Whole electrons as constraints: isocyanoborane (H₂BNC) as the C–N bond stretches, (8e, 8o)

The model geometry is planar C2v, with these bond lengths in Å: B–N 1.43; C–N 1.18; each B–H 1.20. Angles: B–N–C 180°, H1–B–N 118°. From there C–N is set to r = 1.18, 2.4, 2.9 and 3.8 Å, the pieces moving rigidly. At each point H is the Coulomb Hamiltonian of 8 electrons in the 8 active orbitals of a ¹A₁ CASSCF/cc-pVDZ solution, with 6 inner orbitals (5 a₁, 1 b₂) kept full. This finite model is defined by its integrals in double precision, and its lower bounds say nothing about the continuum.

The active orbitals are rotated to diagonalize their Löwdin population on one side of the bond, A (B, N, H1 and H2), assigned to A if that exceeds ½, and made natural within each side. At 3.8 Å, A has orbitals 1, 2, 3 and 4 of these (C2v labels), where outer means beyond the valence shells:
1 (a₁): on N; N 2s 53%, N 2p 46%
2 (b₁): π(B–N); N 2p 85%, B 2p 14%
3 (b₂): N 2p
4 (b₁): partly outer
5 (a₁): C 2s
6 (b₂): C 2p
7 (b₁): C 2pπ
8 (a₁): C 2p

E(r) is H's lowest singlet eigenvalue, in millihartree (mEh) from −118.275 hartree, and the stretching energy is E(3.8 Å) − E(1.18 Å). Do the density-matrix lower bounds share out fractions of an electron, and what does it buy to forbid that?

Energy bounds are rounded outwards (lower ones down, upper ones up). The gaps and percentages that follow come from the printed numbers.

⟨H⟩ is linear in the one- and two-electron density matrices (the moments), so its minimum under conditions that every state obeys is a lower bound, here certified in interval arithmetic. The minimizing moments are called the optimum. With annihilators a, occupations n = a†a and their total N, ⟨B†B⟩ ≥ 0 for any linear combination B of monomials aa (D), a†a† (Q) or a†a (G). For aaa (T1) or a†aa (T2), the three-electron terms cancel in ⟨B†B + BB†⟩ ≥ 0. The moments are spin-invariant, and obey the sum rules ⟨X(N − 8)⟩ = ⟨XS_z⟩ = 0 for X = 1 or a†a.

A count K, meaning a sum of occupations with integer coefficients, has integer eigenvalues, so ⟨(K − j)(K − j − 1)⟩ ≥ 0 for every whole j. This cut is linear in the moments. It says that if ⟨K⟩ has the fractional part f, then K's variance is at least f(1 − f), where G only asks for 0.

Full CI gives a numerically exact trial state Ψ, and a stretching energy of 342.111 mEh. Each lower bound below is followed by its gap to the trial energy, as a share of that. N_A counts the active electrons on A, and is listed by its mean and variance (rounded and uncertified). A ! marks a variance that no state could have.
r | E ≤ | N_A in Ψ | E ≥ by DQG | its N_A | E ≥ by DQG+T1+T2 | its N_A
1.18 Å | 0.105 | 3.492, 0.882 | −11.07 (3.3%) | 3.491, 0.851 | −0.407 (0.15%) | 3.491, 0.878
2.4 Å | 330.56 | 3.972, 0.163 | 298.3 (9.4%) | 4.037, 0.158 | 324.09 (1.9%) | 4.016, 0.166
2.9 Å | 339.275 | 3.987, 0.017 | 329.58 (2.8%) | 4.023, 0.024 | 338.917 (0.10%) | 3.996, 0.018
3.8 Å | 342.216 | 3.999, 0.001 | 335.89 (1.8%) | 4.015, 0.002 ! | 342.201 (0.0044%) | 3.999, 0.001
So at 3.8 Å, DQG shares the charge between the sides as no state or mixture of states could. (A's number of orbitals is 4 at 3.8 Å but 3 at 1.18 Å, which shifts N_A between rows by itself.)

At 3.8 Å, Ψ has the leading weights |21102110⟩ 0.973, |21100112⟩ 0.022, |02112110⟩ 0.0024, |01122110⟩ 0.0013 (digits are occupations), and the mean occupations 1.99, 1.00, 1.00, 0.01, 1.96, 1.00, 1.00, 0.05. The DQG optimum has 1.99, 1.02, 1.00, 0.01, 1.93, 0.99, 1.00, 0.07. A search over coefficients 0 and ±1 now adds, at first one at a time, cuts that are violated by over 0.001 (n with no arrow counts both spins). Each line describes the optimum under the cuts above it, only the first few are shown, and a sum marked ≈ was taken before rounding. From DQG, each line's cut is the best of up to six tried, except an opening one for N_A.

From DQG, where E ≥ 335.89:
K = N_A = n₁ + n₂ + n₃ + n₄ has the mean 4.015 and the variance 0.002, below 0.015×0.985 = 0.015 (in Ψ, 3.999 and 0.001). Imposing ⟨(K − 4)(K − 5)⟩ ≥ 0 gives E ≥ 336.07, with 2.8% of the gap closed.
K = n₃↑ + n₅↓ + n₈↓ − n₆↓ − n₇↓ has the mean 0.503 and the variance 0.216, below 0.503×0.497 = 0.250 (in Ψ, 0.500 and 0.251). Imposing ⟨K(K − 1)⟩ ≥ 0 gains next to nothing.
K = n₁ + n₂↑ + n₄ + n₆↑ + n₇↑ − n₅↑ − n₈↑ has the mean 2.493 and the variance 0.188, below 0.493×0.507 = 0.250 (in Ψ, 2.498 and 0.254). Imposing ⟨(K − 2)(K − 3)⟩ ≥ 0 gives E ≥ 336.20, with 4.9% of the gap closed so far.
K = n₁↑ + n₃↓ + n₅↓ − n₁↓ − n₅↑ has the mean 0.500 and the variance 0.225, below 0.500×0.500 = 0.250 (in Ψ, 0.500 and 0.251). Imposing ⟨K(K − 1)⟩ ≥ 0 gives E ≥ 336.69, with 13% of the gap closed so far.
K = n₁↑ + n₂↑ + n₄↓ + n₅↑ − n₅↓ has the mean 1.501 and the variance 0.208, below 0.501×0.499 = 0.250 (in Ψ, 1.500 and 0.251). Imposing ⟨(K − 1)(K − 2)⟩ ≥ 0 gives E ≥ 339.30, with 54% of the gap closed so far.

At 2.4 Å, the orbitals are 1 [on N, a₁], 2 [π(B–N), b₁], 3 [N 2p, b₂], 4 [π*(B–N), b₁], 5 [C 2s, a₁], 6 [C 2p, b₂], 7 [C 2pπ, b₁] and 8 [C 2p, a₁], with the first 4 on A. Ψ has the leading weights |21102110⟩ 0.649, |12102101⟩ 0.142, |11102111⟩ 0.080, |22102100⟩ 0.050, and the mean occupations 1.73, 1.21, 1.01, 0.01, 1.96, 0.99, 0.79, 0.29. The DQG optimum has 1.64, 1.33, 1.03, 0.03, 1.92, 0.93, 0.73, 0.38.

From DQG, where E ≥ 298.3:
K = n₂ + n₃ + n₄↑ has the mean 1.335 + 1.029 + 0.015 ≈ 2.379 and, from its terms' variances and covariances, the variance 0.233 + 0.068 + 0.015 + 2(−0.064 − 0.018 + 0.004) ≈ 0.161, below 0.379×0.621 = 0.235 (in Ψ, 2.231 and 0.196). Imposing ⟨(K − 2)(K − 3)⟩ ≥ 0 gives E ≥ 300.2, with 5.9% of the gap closed.
K = n₃ + n₅↑ + n₆ + n₇ has the mean 3.643 and the variance 0.190, below 0.643×0.357 = 0.230 (in Ψ, 3.772 and 0.187). Imposing ⟨(K − 3)(K − 4)⟩ ≥ 0 gives E ≥ 300.4, with 6.5% of the gap closed so far.
K = n₃↑ + n₅↑ − n₅↓ has the mean 0.506 and the variance 0.229, below 0.506×0.494 = 0.250 (in Ψ, 0.507 and 0.252). Imposing ⟨K(K − 1)⟩ ≥ 0 gives E ≥ 301.0, with 8.4% of the gap closed so far.
K = n₂↑ + n₅↑ − n₅↓ has the mean 0.670 and the variance 0.196, below 0.670×0.330 = 0.221 (in Ψ, 0.605 and 0.241). Imposing ⟨K(K − 1)⟩ ≥ 0 gives E ≥ 302.1, with 12% of the gap closed so far.

From DQG+T1+T2, where E ≥ 324.09:
K = n₂ + n₃ + n₄↑ has the mean 2.294 and the variance 0.176, below 0.294×0.706 = 0.208 (in Ψ, 2.231 and 0.196). Imposing ⟨(K − 2)(K − 3)⟩ ≥ 0 gives E ≥ 324.70, with 9.4% of the gap closed.

The lower bounds after up to 73 such cuts each (at most 12 a round), with the share of each gap that the cut for N_A alone closes, and that all of them close (– if the search found none violated by over 0.001 at the start, or there was no gap):
r | DQG and cuts | N_A alone | all cuts | DQG+T1+T2 and cuts | N_A alone | all cuts
1.18 Å | −10.85 (3.2%) | – | 2.0% | −0.407 (0.15%) | – | –
2.4 Å | 303.0 (8.1%) | – | 15% | 324.70 (1.7%) | – | 9.4%
2.9 Å | 333.51 (1.7%) | – | 41% | 338.979 (0.087%) | – | 17%
3.8 Å | 340.536 (0.49%) | 2.8% (E ≥ 336.07) | 73% | 342.201 (0.0044%) | – | –

At 3.8 Å, DQG with cuts (19 s, the whole search included) is still looser than DQG+T1+T2 without (4.5 s). In this orbital space the stretching energy is at least 335.89 − 0.105 = 335.785 mEh by DQG, and at least 342.201 − 0.105 = 342.096 by DQG+T1+T2.